The first gap of a non-separable two-dimensional optical lattice, without searching the zone

An atom in the infinite continuum has H = −(∂x² + 2∂y²) + V, of period 2π in each coordinate, with

V = −2 C₁ − 2.5 C₂ + 0.8 C₃ + 1.5 C₄
C₁ = cos x
C₂ = cos y
C₃ = cos 2x
C₄ = cos x cos y

All quantities are dimensionless, and Eₙ(k) is the nth Bloch level. Bound Δ = min E₂(k) − max E₁(k).

Bounds are rounded outwards (lower ones down, upper ones up). Percentages and bounds on Δ come from the printed numbers.

First compare with separable potentials. For factors in [−1, 1], a product falls short of 1 by at most the sum of their shortfalls, and is at most the mean of their squares. Both bounds are exact at the origin:

−1 + cos x + cos y ≤ C₄ ≤ 1/2 + (1/4) cos 2x + (1/4) cos 2y
V ≥ V₋ = −1.5 − 0.5 cos x + 0.8 cos 2x − cos y
V ≤ V₊ = 0.75 − 2 cos x + 1.175 cos 2x − 2.5 cos y + 0.375 cos 2y

Their bands are sums of one-dimensional bands, whose edges are periodic or antiperiodic levels. Leaving out the constants:

axis | V₋: band 1 starts above | V₋: band 2 starts above | V₊: band 1 ends below
x | −0.146 | 0.268 | −0.836
y | −0.228 | 0.929 | −0.957

So E₁ ≤ 0.75 − 0.836 − 0.957 = −1.043 and, exciting along x, E₂ ≥ −1.5 + 0.268 − 0.228 = −1.46. These bounds overlap, so they don't decide whether there is a gap.

Next put walls at x, y = ±π. Every Bloch state is allowed by free (Neumann) walls, and every state within hard (Dirichlet) walls obeys any Bloch condition. So at all k, E₂ is at least the second free level N₂, and E₁ at most the first hard level D₁. The box's states separate by parity. Term by term V ≥ −(2×1 + 2.5×1 + 0.8×1 + 1.5×1) = −6.8, and subdividing the cell proves V ≥ v = −3.34.

The factor cosⁿ(x/2) vanishes on the walls, and has ⟨−∂x²⟩ = n²/(8n − 4) and ⟨cos hx⟩ = n!²/[(n − h)!(n + h)!]. The product with n = 1 and 2 has kinetic energy 1/4 + 2/3, and ⟨C₁⟩ = 1/2, ⟨C₂⟩ = 2/3, ⟨C₃⟩ = 0 and ⟨C₄⟩ = 1/3. So D₁ ≤ −1.250.

N₂ is the least of the second all-even free level and the other parities' lowest ones.

In large bases of sines and cosines, Ritz's method and a Schur complement, with V ≥ −3.34 on the omitted functions, give:

walls | first function | its energy | lowest level | second level
free | 1 | 0 | [−1.453, −1.452] | [0.340, 0.341]
free | sin(y/2) | 1.75 | [0.186, 0.187] | –
free | sin(x/2) | 1.25 | [−0.77147, −0.77146] | –
free | sin(x/2) sin(y/2) | 3.375 | [1.442, 1.443] | –
hard | cos(x/2) cos(y/2) | −1.125 | [−1.31555, −1.31554] | –

So N₂ ≥ −0.77147, from the sin(x/2) level, D₁ ≤ −1.31554, and Δ ≥ 0.54407. Conversely, E₂ ≤ −0.77146 at k = (1/2, 0) and E₁ ≥ −1.31555 at (1/2, 1/2), so Δ ≤ 0.54409. Reflected in the walls, a box's states are Bloch states, and here the walls lose nothing within the precision. Smaller bases, with at least one function for each level, fall short of that upper bound on Δ as follows.

kinetic energy up to | free functions | N₂ ≥ | D₁ ≤ | Δ ≥ | relative shortfall | time
1 | 5 | −2.89 | −1.12 | −1.77 | 425% | 7 ms
2.5 | 9 | −1.42 | −1.12 | −0.30 | 155% | 18 ms
5 | 16 | −0.812 | −1.286 | 0.474 | 13% | 8 ms
10 | 28 | −0.7740 | −1.3105 | 0.5365 | 1.4% | 8 ms
20 | 51 | −0.77148 | −1.31551 | 0.54403 | 0.011% | 8 ms

Moving one pair of walls to 0 and 2π gives N₂ ≥ −1.409 and D₁ ≤ −0.729 for x; N₂ ≥ −1.367 and D₁ ≤ 0.194 for y. Each of these fails to separate the bands.